The monomer–dimer gas on a three-dimensional net with coordination 4 and 10

The infinite net has sites A and B in each cell (r₁,r₂,r₃). The bonds are A–A(0,1,0), A–A(0,0,1), A–A(0,1,−1), A–B, A–B(−1,0,0), A–B(0,0,−1), A–B(−1,1,0) and their translates, where a bare letter means cell 0. Dimers cover bonds, no two sharing a site, with activity z = 1. Bound the pressure p = lim (ln Z)/N per site.

Bounds are rounded outwards (lower ones down, upper ones up), and the gaps between them come from the printed numbers.

By Heilmann–Lieb the matching polynomial's roots are real, with squares x ≤ 4(10 − 1) = 36. So p is the mean of g(x) = ½ ln(1 + x), whose derivatives alternate in sign. By Godsil, ⟨xᵏ⟩ counts closed walks of length 2k on the tree of self-avoiding paths.

From A, the paths of 1, 2, … steps number 10, 66, 430, 2790, and the closed walks of 2, 4, … steps 10, 10² + 6×9 + 4×3 = 166, 10³ + 2×10×66 + 6×9² + 4×3² + 430 = 3272, then 70286 and 1589468.
From B, the paths of 1, 2, … steps number 4, 36, 248, 1600, and the closed walks of 2, 4, … steps 4, 4² + 4×9 = 52, 4³ + 2×4×36 + 4×9² + 248 = 924, then 18820 and 412716.
With four rings of 3 bonds per cell, the mean first departs from that on the tree of all non-reversing paths at k = 3: 2110 − 6×4/2 = 2098.

For k = 0, 1, …, the moments mₖ = ⟨xᵏ⟩ begin 1, 7, 109, 2098, 44553, 1001092, 23333578, 558029738. The means of (36 − x)xᵏ begin 29, 143, 1826, 30975, 602816, 12705734.

A Gauss, Radau or Lobatto rule replaces the spectrum by a few weighted nodes with the same moments up to order K, fixing none, one or both ends of x's range as nodes. The others are the roots of a polynomial that is orthogonal under the weight which vanishes at those ends. The rule integrates a Hermite interpolant of g, whose remainder has one sign, so rules with a node at 0 give lower bounds and the others upper bounds.
K = 1: Lobatto gives (29/36) g(0) + (7/36) g(36), so p ≥ 0.351.
   Gauss gives g(7), so p ≤ 1.040.
K = 2: Radau gives (60/109) g(0) + (49/109) g(109/7), so p ≥ 0.631.
   Radau gives (841/901) g(143/29) + (60/901) g(36) ≈ 0.83083 + 0.12023, so p ≤ 0.952.
K = 3: Lobatto gives (985/1992) g(0) + 0.4821 g(166/13) + (85/3624) g(36) ≈ 0 + 0.632 + 0.042, so p ≥ 0.674.
   Gauss, from the roots of 4x² − 89x + 187, gives 0.7350 g((89 − √4929)/8) + 0.2650 g((89 + √4929)/8) ≈ 0.444 + 0.403, so p ≤ 0.847.
K = 4: Radau, from the roots of 2805x² − 83189x + 454673, gives 0.3917 g(0) + 0.4370 g(7.226) + 0.1713 g(22.43) ≈ 0 + 0.460 + 0.270, so p ≥ 0.730.
   Radau, from the roots of 32505x² − 637157x + 1095149, gives 0.68751 g(1.9037) + 0.30371 g(17.698) + 0.0087801 g(36) ≈ 0.366 + 0.445 + 0.016, so p ≤ 0.827.
K = 5: Lobatto, from the roots of x² − 27.067x + 129.02, gives 0.36535 g(0) + 0.42852 g(6.176) + 0.20300 g(20.89) + 0.0031324 g(36) ≈ 0 + 0.422 + 0.313 + 0.006, so p ≥ 0.741.
   Gauss, from the roots of 178095x³ − 6472155x² + 55352726x − 55647497, gives 0.5756 g(1.157) + 0.3024 g(11.32) + 0.1220 g(23.87) ≈ 0.221 + 0.380 + 0.196, so p ≤ 0.797.

Gaps are relative to the last row's midpoint, p ≈ 0.771.
K | p ≥ | p ≤ | gap/p
6 | 0.757 | 0.791 | 4.4%
7 | 0.760 | 0.781 | 2.7%
8 | 0.765 | 0.779 | 1.8%
9 | 0.7671 | 0.7749 | 1.0%
These rules and 9 exact moments took 2 s. The Mayer series begins 7/2 − 109/4 + 1049/3 − 44553/8 ≈ −5243, with growing terms. At K = 8, knowing only x ≤ 72 gives p ≤ 0.780, and having no ceiling p ≤ 0.781, which multiply the gap by 1.1 and 1.1.

The covered share of the sites is ρ = ⟨zx/(1 + zx)⟩. Its derivatives in x alternate too, and the rules without the top node are Padé approximants. These are the first few.
ρ ≤ 7z/(1 + 7z) = 0.8750
ρ ≥ 49z/(7 + 109z) ≥ 0.4224
ρ ≤ (28z + 187z²)/(4 + 89z + 187z²) ≤ 0.7679
ρ ≥ (19635z + 276578z²)/(2805 + 83189z + 454673z²) ≥ 0.5478
ρ ≤ (1246665z + 25892730z² + 55647497z³)/(178095 + 6472155z + 55352726z² + 55647497z³) ≤ 0.7037
K = 9 gives 0.623 ≤ ρ ≤ 0.654. The Bethe approximation, which ignores rings, gives p ≈ 0.7723, and that is not excluded by the bounds.